A four-state model of the dipole moment μ_z of H₂GeO, bounded by hand

H₂GeO is planar (yz), with Ge–O in that order along the twofold axis z. It has Ge–H = 1.55 Å, Ge–O = 1.64 Å and ∠HGeO = 123°. Take the Coulomb Hamiltonian Ĥ of 8 electrons (34 more are frozen) in 8 orbitals: 4b₂² 11a₁² 4b₁² 5b₂² of Hartree–Fock (RHF) in cc-pVDZ, and the 4 virtual combinations closest to the STO-3G space. A is the dipole moment μ_z, Σqz over all charges q, about the centre of nuclear charge (in D).

Keep only the RHF determinant Φ and the normalized parts 4b₁² → 5b₁² of ĤΦ, 4b₁ → 5b₁ of AΦ and 11a₁ 4b₁ → 5b₁ 13a₁ of ĤΦ. In that order, rounding defines a finite model. With rows separated by semicolons, the energy above Φ's, in 0.01 Eh, is
H = [0, 11, 0, 12; 11, 75, 19, 12; 0, 19, 38, 10; 12, 12, 10, 121],
and A = −4.592 + 0.1B, with
B = [0, 0, 39, 0; 0, 99, 39, 0; 39, 39, 49, 27; 0, 0, 27, 93].
Enclose ⟨B⟩ in the lowest eigenvector ψ of H, whose eigenvalue is E₀. Bounds are rounded outwards.

The bounds on s² and 2sΔ, and the second proof's energy U, are rounded up before they are used. Widths and the percentage come from the printed numbers.

Without its first row and column, H has Gershgorin discs that start at 75 − 19 − 12 = 44, 38 − 19 − 10 = 9 and 121 − 12 − 10 = 99. By interlacing, its second eigenvalue is at least β = 9. The discs of B give −56 ≤ B ≤ 154. A trial vector with mean energy U and variance σ² is within an angle of ψ whose sine s obeys s² ≤ σ²/(σ² + (β − U)²). If B has mean b and variance Δ² in it, splitting ψ along and across it gives b − 2sΔ − s²(b + 56) ≤ ⟨B⟩ ≤ b + 2sΔ + s²(154 − b).

Φ itself has U = b = 0, σ² = 11² + 12² = 265 and Δ² = 39² = 1521. So s² ≤ 265/(265 + 9²) ≈ 0.766, 2sΔ ≤ 68.3, and ⟨B⟩ lies in [−112, 187].

First-order perturbation theory gives (1, −11/75, 0/38, −12/121), and 20 times that rounds to v = (20, −3, 0, −2). Then v·v = 413, Hv = (−57, −29, −77, −38) and Bv = (0, −297, 609, −186), so U = −977/413 ≈ −2.3656, σ² = 11463/413 − U² ≈ 22.159, b = 1263/413 ≈ 3.058 and Δ² = 493686/413 − b² ≈ 1186. So s² ≤ 22.159/(22.159 + 11.366²) ≈ 0.147, 2sΔ ≤ 26.5, and ⟨B⟩ lies in [−33, 52].

Correcting each entry but the first by its residual over H_ii − U gives (20, −3 + 36.1/77.4, 77/40.4, −2 + 42.7/123.4), and 5 times that rounds to v = (100, −13, 10, −8). Then v·v = 10333, Hv = (−239, 219, 53, 176) and Bv = (390, −897, 3667, −474), so U = −27625/10333 ≈ −2.67347, σ² = 138867/10333 − U² ≈ 6.2917, b = 91123/10333 ≈ 8.819 and Δ² = 14628274/10333 − b² ≈ 1338. So s² ≤ 6.2917/(6.2917 + 11.673²) ≈ 0.0442, 2sΔ ≤ 15.4, and ⟨B⟩ lies in [−10, 31].

A second proof needs no gap. If H + λB − L is positive, its mean in ψ gives λ⟨B⟩ ≥ L − E₀ ≥ L − U, with U = −2.673 from the last v. Each L is just under the lowest eigenvalue of H + λB, found numerically, at the best of 12 round λ of each sign. For λ = 0.05 and L = −2.39 that matrix is [2.39, 11, 1.95, 12; 11, 82.34, 20.95, 12; 1.95, 20.95, 42.84, 11.35; 12, 12, 11.35, 128.04]. Eliminating from the last row up, exactly but shown rounded, leaves [1.2654, 9.8754, 0.8863; 9.8754, 81.2154, 19.8863; 0.8863, 19.8863, 41.8339], then [1.2466, 9.4541; 9.4541, 71.7622], and finally 1.2466 − 9.4541²/71.7622 ≈ 0.001. All pivots are positive, so ⟨B⟩ ≥ (−2.39 + 2.673)/0.05 = 5.66.

For λ = −0.05 and L = −3.264 that matrix is [3.264, 11, −1.95, 12; 11, 73.314, 17.05, 12; −1.95, 17.05, 38.814, 8.65; 12, 12, 8.65, 119.614]. Eliminating from the last row up, exactly but shown rounded, leaves [2.0601, 9.7961, −2.8178; 9.7961, 72.1101, 16.1822; −2.8178, 16.1822, 38.1885], then [1.8522, 10.9902; 10.9902, 65.253], and finally 1.8522 − 10.9902²/65.253 ≈ 0.001. All pivots are positive, so ⟨B⟩ ≤ (−3.264 + 2.673)/(−0.05) = 11.82.

The second proof's interval is 6.7 times narrower than the first proof's best. Together they put ⟨B⟩ in [5.66, 11.82], and this model's ⟨A⟩ in [−4.026, −3.41] D. Diagonalization (uncertified) gives E₀ = −2.730, a second eigenvalue of 30.4 against β = 9, and ⟨B⟩ = 8.717, of whose size the width is 71%. With all ¹A₁ states of these orbitals, ⟨A⟩ would be −3.64; the bounds cover neither the truncation nor the rounding.